Twelve impenetrable particles of unequal masses

Point particles of masses 1, 3, 1, 4, 1, 4, 4, 4, 3, 4, 3 and 4 keep that order in a hard box of length 1. H = −Σ(1/mᵢ)∂ᵢ², and ψ vanishes at every contact, so this is a billiard in a 12-simplex. Bound its ground energy E, in units of π².

Bounds are rounded outwards (lower ones down, upper ones up). Percentages come from the printed bounds.

Equal masses m are free fermions with E = 650/m, and adding mass lowers E, so 325/2 ≤ E ≤ 650.

Let s₀, …, s₁₂ be the gaps. Their product φ is positive, and its local energy Hφ/φ, whose minimum is a lower bound (Barta), is 2/(s₀s₁) + 2/(3s₁s₂) + 2/(s₂s₃) + 1/(2s₃s₄) + 2/(s₄s₅) + 1/(2s₅s₆) + 1/(2s₆s₇) + 1/(2s₇s₈) + 2/(3s₈s₉) + 1/(2s₉s₁₀) + 2/(3s₁₀s₁₁) + 1/(2s₁₁s₁₂). Apply AM–GM with the weights (8, 2, 7, 2, 7, 3, 4, 3, 4, 3, 4, 4)/51. The resulting monomial is least at s = (8, 10, 9, 9, 9, 10, 7, 7, 7, 7, 7, 8, 4)/102, so π²E ≥ 8×51³/(4⁴·6²·7⁴⁹·8²⁶·9²⁷·10²⁰·12¹⁷·16⁸)^(1/51), or E ≥ 171.9.

Dropping the kinetic energy of every (k + 1)-th particle turns it into a wall that may stand anywhere. A block between walls costs e/length², and by Hölder the blocks together cost at least (Σ∛e)³. Unequal blocks are triangles and tetrahedra, certified by finite elements. Their e and all cube roots are rounded down.

k | frozen particles | blocks' masses and e | cost
1 | 1, 3, 5, 7, 9, 11 | (3) 1/3; (4) 1/4; (4) 1/4; (4) 1/4; (4) 1/4; (4) 1/4 | (0.693 + 0.629 + 0.629 + 0.629 + 0.629 + 0.629)³ ≥ 56.53
1 | 2, 4, 6, 8, 10, 12 | (1) 1; (1) 1; (1) 1; (4) 1/4; (3) 1/3; (3) 1/3 | (1 + 1 + 1 + 0.629 + 0.693 + 0.693)³ ≥ 126.1
2 | 1, 4, 7, 10 | (3, 1) 3.111; (1, 4) 2.812; (4, 3) 1.450; (3, 4) 1.450 | (1.459 + 1.411 + 1.131 + 1.131)³ ≥ 135.1
2 | 2, 5, 8, 11 | (1) 1; (1, 4) 2.812; (4, 4) 5/4; (3, 4) 1.450; (4) 1/4 | (1 + 1.411 + 1.077 + 1.131 + 0.629)³ ≥ 144.5
2 | 3, 6, 9, 12 | (1, 3) 3.111; (4, 1) 2.812; (4, 4) 5/4; (4, 3) 1.450 | (1.459 + 1.411 + 1.077 + 1.131)³ ≥ 130.9
3 | 1, 5, 9 | (3, 1, 4) 6.515; (4, 4, 4) 7/2; (4, 3, 4) 3.835 | (1.867 + 1.518 + 1.565)³ ≥ 121.2
3 | 2, 6, 10 | (1) 1; (1, 4, 1) 10.34; (4, 4, 3) 3.888; (3, 4) 1.450 | (1 + 2.178 + 1.572 + 1.131)³ ≥ 203.4
3 | 3, 7, 11 | (1, 3) 3.111; (4, 1, 4) 6.027; (4, 3, 4) 3.835; (4) 1/4 | (1.459 + 1.819 + 1.565 + 0.629)³ ≥ 163.8
3 | 4, 8, 12 | (1, 3, 1) 10.83; (1, 4, 4) 6.327; (3, 4, 3) 4.304 | (2.212 + 1.849 + 1.626)³ ≥ 183.9

Each particle moves in k of its k + 1 rows, so E ≥ 56.53 + 126.1 ≥ 182.6, E ≥ (135.1 + 144.5 + 130.9)/2 ≥ 205.2 and E ≥ (121.2 + 203.4 + 163.8 + 183.9)/3 ≥ 224.1. From above, try Πsᵃ, with a power a for each gap.

gap | adjacent Σ1/m | a | Σ(1/m)/(2a − 1) | mean s
s₀ | 1 | 3/2 | 1/2 | 4/50.5 = 0.079
s₁ | 1 + 1/3 = 4/3 | 7/4 | 8/15 | 4.5/50.5 = 0.089
s₂ | 1/3 + 1 = 4/3 | 7/4 | 8/15 | 4.5/50.5 = 0.089
s₃ | 1 + 1/4 = 5/4 | 7/4 | 1/2 | 4.5/50.5 = 0.089
s₄ | 1/4 + 1 = 5/4 | 7/4 | 1/2 | 4.5/50.5 = 0.089
s₅ | 1 + 1/4 = 5/4 | 7/4 | 1/2 | 4.5/50.5 = 0.089
s₆ | 1/4 + 1/4 = 1/2 | 5/4 | 1/3 | 3.5/50.5 = 0.069
s₇ | 1/4 + 1/4 = 1/2 | 5/4 | 1/3 | 3.5/50.5 = 0.069
s₈ | 1/4 + 1/3 = 7/12 | 5/4 | 7/18 | 3.5/50.5 = 0.069
s₉ | 1/3 + 1/4 = 7/12 | 5/4 | 7/18 | 3.5/50.5 = 0.069
s₁₀ | 1/4 + 1/3 = 7/12 | 5/4 | 7/18 | 3.5/50.5 = 0.069
s₁₁ | 1/3 + 1/4 = 7/12 | 5/4 | 7/18 | 3.5/50.5 = 0.069
s₁₂ | 1/4 | 1 | 1/4 | 3/50.5 = 0.059

With Σ(2a + 1) = 50.5 and the fourth column's sum, Dirichlet's integral gives π²E ≤ 49.5×48.5×(997/180)/4. A polynomial factor improves on it:

degree | terms | E ≤ | excess over 224.1 | time
0 | 1 | 336.9 | 50% | 9 ms
1 | 13 | 335.2 | 50% | 10 ms
2 | 91 | 306.5 | 37% | 30 ms
3 | 455 | 299.4 | 34% | 0.5 s

So 224.1 ≤ E ≤ 299.4, where the lower bound is that of k = 3. The last trial state has the mean gaps (0.082, 0.092, 0.092, 0.090, 0.090, 0.090, 0.067, 0.066, 0.069, 0.070, 0.069, 0.069, 0.054).